Stability against breakup of charges (−1, +2, +1, −1, −1) of masses (3, 1, 1, 1, 1)

Five point charges move in continuous three-dimensional space, with H = Σ pᵢ²/2mᵢ + Σᵢ<ⱼ qᵢqⱼ/rᵢⱼ and ħ = 1. Particles 1 to 5 have charges −1, +2, +1, −1, −1 and masses 3, 1, 1, 1, 1. E is the bottom of the spectrum, at zero total momentum, with identical particles symmetric in space. Labels such as 12 name groups of particles. Is there a bound state, and by how much?

All bounds are rounded outwards (lower ones down, upper ones up), with T and the required −V rounded up. Percentages come from the printed numbers and, except the first trial function's, are rounded down.

By the HVZ theorem the continuum starts at the lowest breakup into two fragments. A trial energy proves binding only against lower bounds on those. A fragment with no attraction counts as 0, and a pair with attraction −g/r and ν = 1/mᵢ + 1/mⱼ has −g²/(2ν). Triples are bounded below by a verified local energy (Barta) or by their pairs, and quadruples by a splitting into triples. Upper bounds come from Gaussians or from their own breakups. Rounded outwards:
12: g = 2, ν = 4/3, energy −1.5
13: g = 1, ν = 4/3, energy −0.375
24, 25: g = 2, ν = 2, energy −1
34, 35: g = 1, ν = 2, energy −0.25
123: [−1.50280, −1.50000], not shown to be below its pair 12
124, 125: [−1.91842, −1.91413], at least 27% below its pair 12
134, 135: [−0.37583, −0.37500], not shown to be below its pair 13
234, 235: [−1.00136, −1.00000], not shown to be below its pair 24
245: [−1.47751, −1.47098], at least 47% below its pair 24
345: [−0.26380, −0.26200], at least 4.8% below its pair 34
1234, 1235: [−1.97072, −1.91413]
1245: [−2.03382, −1.94026]
1345: [−0.44315, −0.37500]
2345: [−1.51651, −1.47098]

The breakups, up to symmetry, are:
fragments | their charges | energy
124 + 35 | 0, 0 | [−2.16842, −2.16413]
1245 + 3 | −1, +1 | [−2.03382, −1.94026]
1234 + 5 | +1, −1 | [−1.97072, −1.91413]
245 + 13 | 0, 0 | [−1.85251, −1.84598]
345 + 12 | −1, +1 | [−1.76380, −1.76200]
123 + 45 | +2, −2 | [−1.50280, −1.50000]
2345 + 1 | +1, −1 | [−1.51651, −1.47098]
134 + 25 | −1, +1 | [−1.37583, −1.37500]
234 + 15 | +2, −2 | [−1.00136, −1.00000]
1345 + 2 | −2, +2 | [−0.44315, −0.37500]
145 + 23 | −3, +3 | 0
The lowest is 124 + 35.

A first trial function is exp(−Σ aᵢⱼrᵢⱼ²), with a₁₂ = 0.61, a₁₃ = 0.0094, a₂₄ = a₂₅ = 0.043, a₃₄ = a₃₅ = 0.028 and the rest zero. Its kinetic energy is (3/2)Σaν ≈ (3/2)(0.61 × 4/3 + 0.0094 × 4/3 + 2 × 0.043 × 2 + 2 × 0.028 × 2) ≈ 1.665. Each ⟨1/r⟩ is √(8/(πΩ)), where Ω is the pair's resistance in a network of conductances aᵢⱼ: Ω₁₂ = 1.620, Ω₁₃ = 24.08, Ω₁₄ = Ω₁₅ = 19.03, Ω₂₃ = 23.16, Ω₂₄ = Ω₂₅ = 17.69, Ω₃₄ = Ω₃₅ = 22.58, Ω₄₅ = 28.17. The potential energy is −2 × 1.254 − 0.3252 + 2 × 0.3658 + 2 × 0.3316 − 4 × 0.3794 − 2 × 0.3358 + 0.3007 ≈ −3.327. The total, about −1.662, is 23% short of −2.16842.

Sums of such Gaussians, symmetrized and with every aᵢⱼ locally optimized as a random search adds terms, under a growing cap on their widths, give in ball arithmetic the upper bounds U. Margins are relative, and rounded down.
Gaussians | U | margin below −2.16842 | below −2.16413 (no proof) | seconds
1 | −1.791 | −17.5% | −17.3% | 0.03
4 | −2.087 | −3.76% | −3.57% | 0.1
12 | −2.171 | 0.118% | 0.317% | 0.7
35 | −2.20424 | 1.65% | 1.85% | 2.0
100 | −2.21208 | 2.01% | 2.21% | 6.2
300 | −2.21360 | 2.08% | 2.28% | 33

U first passes −2.16842 with 12 Gaussians. The system is bound, by at least 0.0451. A separate splitting of H into triples gives E ≥ −2.6145, so the binding energy is at most 0.451.

In the last trial state (⟨1/r⟩ is rounded so as to raise the energy, and ⟨r⟩ is uncertified):
pairs | qᵢqⱼ | ⟨1/r⟩ | ⟨r⟩ | ⟨r⟩ of the pair alone
12 | −2 | 1.3961 | 1.10 | 1.00
13 | −1 | 0.38093 | 3.64 | 2.00
14, 15 | +1 | 0.51637 | 2.75 | –
23 | +2 | 0.34508 | 3.75 | –
24, 25 | −2 | 0.61851 | 2.65 | 1.50
34, 35 | −1 | 0.42575 | 3.45 | 3.00
45 | +1 | 0.34864 | 3.79 | –
Its potential energy is thus V ≤ −4.4271, and its kinetic energy is found to be T ≤ 1.0596/m₁ + 1.2026/m₂ + 0.15031/m₃ + 0.25380/m₄ + 0.25380/m₅. For other masses the same state, best dilated, gives E ≤ −V²/(4T). That proves binding if it's below each breakup whose fragments don't have opposite charges, since a 1/r tail binds any that do. For a fragment of three or more, lighter particles keep the lower bound, and ones f times as heavy at worst multiply it by f. For example:
change | T | E ≤ | those breakups ≥ | verdict
m₁ × 0.8 | 2.3021 | −2.1284 | −2.1685 (124 + 35) | undecided
m₁ × 1.25 | 2.1431 | −2.2863 | −2.6481 (124 + 35) | undecided
m₂ × 0.8 | 2.5144 | −1.9486 | −2.1685 (124 + 35) | undecided
m₂ × 1.25 | 1.9732 | −2.4831 | −2.6481 (124 + 35) | undecided
m₃ × 0.8 | 2.2513 | −2.1764 | −2.1407 (124 + 35) | bound
m₃ × 1.25 | 2.1837 | −2.2438 | −2.1962 (124 + 35) | bound
m₄ × 0.8 | 2.2772 | −2.1516 | −2.1685 (124 + 35) | undecided
m₄ × 1.25 | 2.1630 | −2.2652 | −2.6481 (124 + 35) | undecided
m₄ and m₅ × 0.8 | 2.3407 | −2.0933 | −2.1407 (124 + 35) | undecided
m₄ and m₅ × 1.25 | 2.1122 | −2.3197 | −2.6759 (124 + 35) | undecided
At the original masses it's enough that −V ≥ 4.3820 > √(4 × 2.2138 × 2.16842). The repulsions add up to at most 2.072 and can only raise thresholds, so they could all be 2.1% stronger.